The saturation field of the spin-½ Heisenberg chain with pendant triangles

Each cell n ∈ ℤ has spins aₙ, bₙ and cₙ of length ½ (ħ = 1), and

H = H₀ − h Sᶻ_total, with H₀ = Σₙ [aₙ·aₙ₊₁ − 1.5 (aₙ·bₙ + aₙ·cₙ) + 2 bₙ·cₙ].

Bracket h_sat, the least h at which the polarized state is a ground state.

Bounds and percentage ranges are rounded outwards (lower ends down, upper ends up), sometimes with a tiny safety margin. Excesses come from the printed numbers.

The polarized state has ⟨H₀⟩ = 1/4 − 2 × 1.5 × 1/4 + 2 × 1/4 = 0 per cell. A magnon (one spin lowered by a step) of momentum k costs an eigenvalue of h + T, where the Hermitian matrix T has

T_aa = 0.5 + cos k, T_bb = −0.25, T_cc = −0.25, T_ab = −0.75, T_ac = −0.75, T_bc = 1.

With u = cos k, det(h + T) = (h − 1.25)(h² + uh + 1.25h + 0.75u − 0.75). The largest root in h is the same at every k (a flat band). Below it a magnon lowers the energy, so h_sat ≥ h₁ = 1.25.

For each spin let ν = ½ − Sᶻ and β = S⁺. Then, summing the quadratic form over sites, H = const + β†(h + T)β + V, with

V = Σₙ [ν(aₙ)ν(aₙ₊₁) − 1.5 [ν(aₙ)ν(bₙ) + ν(aₙ)ν(cₙ)] + 2 ν(bₙ)ν(cₙ)].

Magnons attract through ν(aₙ)ν(bₙ) and ν(aₙ)ν(cₙ), so h₁ might not suffice.

N magnons that change H₀ by E prove h_sat ≥ −E/N. On Bloch sums of the magnon pairs a₁b₁, a₁c₁, b₁a₂ and c₁a₂ with momentum 0, H₀ changes by [[−1.25, 1, 0.5, 0], [1, −1.25, 0, 0.5], [0.5, 0, 0.25, 1], [0, 0.5, 1, 0.25]], with lowest level at most −2.4013, so h_sat ≥ 1.2006, not yet above h₁. Each row below limits the span from the first magnon to the last, in sites ordered a₁, b₁, c₁, a₂, …, which cramps the larger N.

N | greatest span | states | momentum | mean span | h_sat ≥ | above h₁?
2 | 48 | 144 | 0 | 2.2 | 1.3348 | yes
3 | 24 | 828 | 0 | 4.1 | 1.3876 | yes
4 | 16 | 1680 | 0.6π | 6.6 | 1.3836 | yes
5 | 12 | 1485 | 0 | 9.2 | 1.3659 | yes
6 | 12 | 2376 | 0 | 9.9 | 1.3386 | yes

The three magnons favour a₁b₁b₂ (11%), a₁b₁c₂ (11%) and a₁c₁b₂ (11%), with the rest spread over other configurations.

From above, H is the sum of the translates of

K = a₁·a₂ − (3/2) (a₁·b₁ + a₁·c₁) + 2 b₁·c₁ − h[(1/2) (aᶻ₁ + aᶻ₂) + bᶻ₁ + cᶻ₁],

whose polarized state lies below all its states with 1, 2, 3 and 4 magnons beyond h ≈ 1.420, 1.50000, 0.625 and 0.000, so h_sat ≤ 1.50001. Longer runs of sites, and added terms that cancel between translates, give these upper bounds:

best cluster tried of each length | equal shares | best terms added | excess over 1.3876 | time
a₁…a₂ | 1.50001 | 1.50001 | 8.1% | 0.04 s
c₁…a₃ | 1.899 | 1.50001 | 8.1% | 0.05 s
a₁…c₂ | 1.50001 | 1.50001 | 8.1% | 0.07 s
a₁…a₃ | 1.592 | 1.438 | 3.6% | 0.1 s
c₁…a₄ | 1.806 | 1.438 | 3.6% | 0.1 s
a₁…c₃ | 1.618 | 1.438 | 3.6% | 0.5 s
a₁…a₄ | 1.541 | 1.402 | 1.0% | 5 s

So 1.3876 ≤ h_sat ≤ 1.402, which exceeds h₁ by 11.0 to 12.2%. The lower bound comes from the row with N = 3 and greatest span 24, and the upper from the row a₁…a₄, by separate certificates that are not printed.

With coupling g on bₙ·cₙ, the cluster a₁…c₃ confirms each h₁ as h_sat to 0.00001:

g | h₁ | reached at
0.5 | (−1 + √97)/8 ≈ 1.1061 | k = π
1 | (−1 + √97)/8 ≈ 1.1061 | k = π
3 | 2.25 | every k
4 | 3.25 | every k
6 | 5.25 | every k